The lowest band of a two-dimensional electron in a reversing magnetic field

H = −∂²/∂x² + (−i∂/∂y − A(x))² acts in the continuum plane. The field B = A′ is −2 for x < 0, −1 for 0 < x < 1, 0 for 1 < x < 3 and 1 for x > 3, and A(0) = 0. Enclose E, the bottom of the spectrum.

Bounds are rounded outwards (lower ones down, upper ones up), and the least values of G and the parabolas' minima are rounded down. Gaps come from the printed numbers.

Here A = −2x, −x, −1 and x − 4 in turn. For ψ = e^(iky)f(x), the potential for f is (A − k)², with lowest level E(k). The commutator of the two velocities gives H ≥ −B ≥ −1. Dropping the field altogether gives 0.

From above, take f = 5 + 4x − x² on −1 < x < 5, and 0 elsewhere.
x | ∫f² | ∫f′² | ∫Af² | ∫A²f²
−1 to 0 | 46/5 | 76/3 | 73/15 | 424/105
0 to 1 | 226/5 | 28/3 | −259/10 | 642/35
1 to 3 | 752/5 | 8/3 | −752/5 | 752/5
3 to 5 | 272/5 | 104/3 | −352/15 | 2032/105
The best k is ⟨A⟩ ≈ −0.7519, with energy 0.2778 + 0.7413 − 0.5654, so E ≤ 0.454.

At k = −0.8, for any continuous F, expanding ∫(f′ + Ff)² ≥ 0 bounds E(k) by the least of G = F′ − F² + (A + 0.8)².
x | F | G | least
below 0 | −1.32 + 1.6x | 0.4976 + 1.024x + 1.44x² | 0.315
0 to 0.25 | −1.32 + 1.44x | 0.3376 + 2.2016x − 1.0736x² | 0.337
0.25 to 0.5 | −1.2 + 0.96x | 0.16 + 0.704x + 0.0784x² | 0.340
0.5 to 0.75 | −1.1 + 0.76x | 0.19 + 0.072x + 0.4224x² | 0.331
0.75 to 1 | −0.98 + 0.6x | 0.2796 − 0.424x + 0.64x² | 0.321
1 to 1.25 | −0.82 + 0.44x | −0.1924 + 0.7216x − 0.1936x² | 0.335
1.25 to 1.5 | −0.72 + 0.36x | −0.1184 + 0.5184x − 0.1296x² | 0.327
1.5 to 1.75 | −0.66 + 0.32x | −0.0756 + 0.4224x − 0.1024x² | 0.327
1.75 to 2 | −0.59 + 0.28x | −0.0281 + 0.3304x − 0.0784x² | 0.310
2 to 2.25 | −0.59 + 0.28x | −0.0281 + 0.3304x − 0.0784x² | 0.318
2.25 to 2.5 | −0.68 + 0.32x | −0.1024 + 0.4352x − 0.1024x² | 0.345
2.5 to 2.75 | −0.68 + 0.32x | −0.1024 + 0.4352x − 0.1024x² | 0.320
2.75 to 3 | −0.79 + 0.36x | −0.2241 + 0.5688x − 0.1296x² | 0.315
3 to 3.25 | −1.15 + 0.48x | 9.3975 − 5.296x + 0.7696x² | 0.314
3.25 to 3.5 | −1.28 + 0.52x | 9.1216 − 5.0688x + 0.7296x² | 0.317
3.5 to 3.75 | −1.28 + 0.52x | 9.1216 − 5.0688x + 0.7296x² | 0.318
3.75 to 4 | −1.13 + 0.48x | 9.4431 − 5.3152x + 0.7696x² | 0.333
above 4 | −3.21 + x | 0.9359 + 0.02x | 1.015
So E(−0.8) ≥ 0.310, against an uncertified estimate of 0.379.

Outside −5 ≤ k ≤ 4, |A − k| ≥ 4 for 0 ≤ x ≤ 3. Any zero of A − k then has 2.5 magnetic lengths of uniform field on each side. Cut out with Neumann ends, that oscillator starts above 0.98|B|, and the potential is higher everywhere else, so E(k) ≥ 0.98. In between, E(k) − k² is a minimum of functions linear in k, so it's concave and lies above its chords. Fine step potentials bound E(k) at each node:
k | E(k) ≥ | parabola below E back to the last node (rounded) | its minimum
−5 | 16.865 | – | –
−1 | 0.402 | k² + 1.8843k + 1.2863 | 0.402 at −1
−0.7 | 0.392 | k² + 1.6667k + 1.0687 | 0.374 at −0.83
0 | 0.799 | k² + 1.2814k + 0.7990 | 0.388 at −0.64
0.9 | 0.995 | k² − 0.6822k + 0.7990 | 0.682 at 0.34
2 | 0.999 | k² − 2.8964k + 2.7917 | 0.694 at 1.45
3 | 0.999 | k² − 5.0000k + 6.9990 | 0.749 at 2.50
4 | 0.999 | k² − 7.0000k + 12.9990 | 0.749 at 3.50
The weakest stretch, −1 to −0.7, gives E ≥ 0.374.

Finite elements at k = −0.831 give E ≤ 0.378323. Adding nodes where the bound is weakest, with each E(k) bounded to five places:
nodes | weakest k | lower | gap/max abs(B) | seconds
2 | 0.38 | −13 | 6.7 | 0.9
4 | 0.95 | −0.11 | 0.24 | 1
7 | −0.70 | 0.311 | 0.034 | 2
11 | −0.83 | 0.378288 | 1.8e-5 | 4
With 11 nodes, the parabolas stay above the unrounded upper bound outside [−0.86, −0.8], so any minimizing k lies there.

At k = −0.831, ⟨x⟩ ≈ 2.07, ⟨(A − k)²⟩ ≈ 0.115 and E″ ≈ 1.6, and the regions hold 0.0136, 0.1384, 0.6607 and 0.1873 of the state (uncertified). The band dips at least 0.621 below the bulk Landau level 1.